Effective mass along ∇z from the ground state's density, in a body-centred tetragonal lattice with space group I4̄c2

In the infinite continuum, H = −∇² + (∇²√ρ)/√ρ has ground state √ρ, where

ρ = 1 − 0.6 C₁ + 0.4 C₂
C₁ = sin 2x sin y cos z − sin x sin 2y cos z
C₂ = sin 2x sin y sin z + sin x sin 2y sin z

The coordinates are the phases of the reciprocal basis vectors, in which ∇² = ∂x² + ∂y² + 0.75∂z². For small k along ∇z the lowest band is φ|k|². Bound φ = m/m*, which is also a mean-field condensate's superfluid fraction at this density.

Bounds are rounded outwards (lower ones down, upper ones up). Percentages come from the printed numbers.

For periodic u, the state √ρ exp(iκ(z + u)) has energy κ²J, where J = ⟨ρ|∇(z + u)|²⟩ is a mean over the cell. The best u is exact to order κ², so φ = min J/0.75. Subdividing the cell proves 0.07 ≤ ρ ≤ 1.93, so φ ≥ 0.07. By Cauchy–Schwarz, any conserved current also gives a lower bound. A uniform one gives φ ≥ 1/⟨1/ρ⟩ ≥ 0.81, and straight streamlines (Leggett) the mean of each line's harmonic mean, φ ≥ 0.84. At fixed z, ρ averages to 1, so no u(z) improves on φ ≤ 1.

Any u has a residual r = ∇·ρ∇(z + u), and correcting it would lower J by exactly ⟨r (−∇·ρ∇)⁻¹ r⟩. Replacing ρ there by its extremes puts the minimum between J − R/0.07 and J − R/1.93, where R = ⟨r (−∇²)⁻¹ r⟩. These 15 waves are needed, with −∇²f = tf:

wave | t | mean square
f₁ = sin 2x sin y cos z + sin x sin 2y cos z | 5.75 | 1/4
f₂ = sin 2x sin y sin z − sin x sin 2y sin z | 5.75 | 1/4
f₃ = sin 2z | 3 | 1/2
f₄ = cos 2x − cos 2y | 4 | 1
f₅ = cos x cos y sin 2z | 5 | 1/8
f₆ = cos 2x cos 2z − cos 2y cos 2z | 7 | 1/2
f₇ = cos 2x sin 2z + cos 2y sin 2z | 7 | 1/2
f₈ = cos 3x cos y sin 2z + cos x cos 3y sin 2z | 13 | 1/4
f₉ = cos 4x − cos 4y | 16 | 1
f₁₀ = cos 4x cos 2z − cos 4y cos 2z | 19 | 1/2
f₁₁ = cos 4x sin 2z + cos 4y sin 2z | 19 | 1/2
f₁₂ = cos 4x cos 2y − cos 2x cos 4y | 20 | 1/2
f₁₃ = cos 3x cos 3y sin 2z | 21 | 1/8
f₁₄ = cos 4x cos 2y cos 2z − cos 2x cos 4y cos 2z | 23 | 1/4
f₁₅ = cos 4x cos 2y sin 2z + cos 2x cos 4y sin 2z | 23 | 1/4

∇z·∇C₁ = −0.75 f₂ and ∇z·∇C₂ = 0.75 f₁. So u = 0 has r = 0.3 f₁ + 0.45 f₂ and R = 0.3²×(1/4)/5.75 + 0.45²×(1/4)/5.75 ≈ 0.012717, giving 0.757 ≤ φ ≤ 0.992, which gains nothing from below. Next vary u in f₁ and f₂.

−∇·(C₁∇f₁) = (1/4) f₄ + (7/16) f₆ − f₉ − (19/16) f₁₀ + (5/4) f₁₂ + (23/16) f₁₄
−∇·(C₂∇f₁) = (3/8) f₃ + (5/8) f₅ − (7/16) f₇ − (13/8) f₈ − (19/16) f₁₁ + (21/8) f₁₃ + (23/16) f₁₅
−∇·(C₁∇f₂) = (3/8) f₃ − (5/8) f₅ − (7/16) f₇ + (13/8) f₈ − (19/16) f₁₁ − (21/8) f₁₃ + (23/16) f₁₅
−∇·(C₂∇f₂) = (1/4) f₄ − (7/16) f₆ − f₉ + (19/16) f₁₀ + (5/4) f₁₂ − (23/16) f₁₄

With coefficients c₁ and c₂, J = 0.75 − 0.15 c₁ − 0.225 c₂ + 1.4375 c₁² + 1.4375 c₂². Near its minimum, u = 0.052 f₁ + 0.078 f₂ has J ≈ 0.7373 and
r = 0.001 f₁ + 0.0015 f₂ + 0.00975 f₃ − 0.04225 f₅ + 0.0273 f₆ − 0.011375 f₇ + 0.10985 f₈ − 0.0741 f₁₀ − 0.030875 f₁₁ − 0.17745 f₁₃ + 0.0897 f₁₄ + 0.037375 f₁₅.
Then R ≈ 0.000815 (its largest parts being 28% from f₈, 23% from f₁₃ and 18% from f₁₀), so 0.967 ≤ φ ≤ 0.983. The best u has the symmetry of ∇z·∇ρ, and all such waves up to a cutoff give:

symmetrized waves in u | J/0.75 ≤ | φ ≥ | φ ≤ | width/(1 − φ) | time
5 with t ≤ 5.75 | 0.983 | 0.968 | 0.983 | 82% | 1 ms
11 with t ≤ 11.75 | 0.983 | 0.969 | 0.983 | 76% | 0.9 ms
26 with t ≤ 19.75 | 0.9823 | 0.9753 | 0.9821 | 37% | 7 ms
58 with t ≤ 34 | 0.9818 | 0.9805 | 0.9818 | 7.1% | 25 ms
128 with t ≤ 56 | 0.98165 | 0.98144 | 0.98164 | 1.1% | 68 ms
282 with t ≤ 95.75 | 0.981622 | 0.981588 | 0.981621 | 0.18% | 53 ms
506 with t ≤ 143 | 0.9816179 | 0.9816102 | 0.9816176 | 0.040% | 0.1 s

So 1.0187266 ≤ m*/m ≤ 1.0187344. Second order in ρ − 1 gives 1 − 0.012717/0.75, which is provably too high, by about 7.8% of 1 − φ. Along ∇x, φ lies in [0.9367, 0.9373], so that direction is heavier.

Changing the modulation gives:

ρ | second order | certified φ
1 − 0.3 C₁ + 0.2 C₂ | 0.9958 | [0.9956, 0.9957]
1 + 0.4 C₂ | 0.9948 | [0.9946, 0.9947]
1 − 0.6 C₁ | 0.9883 | [0.9874, 0.9876]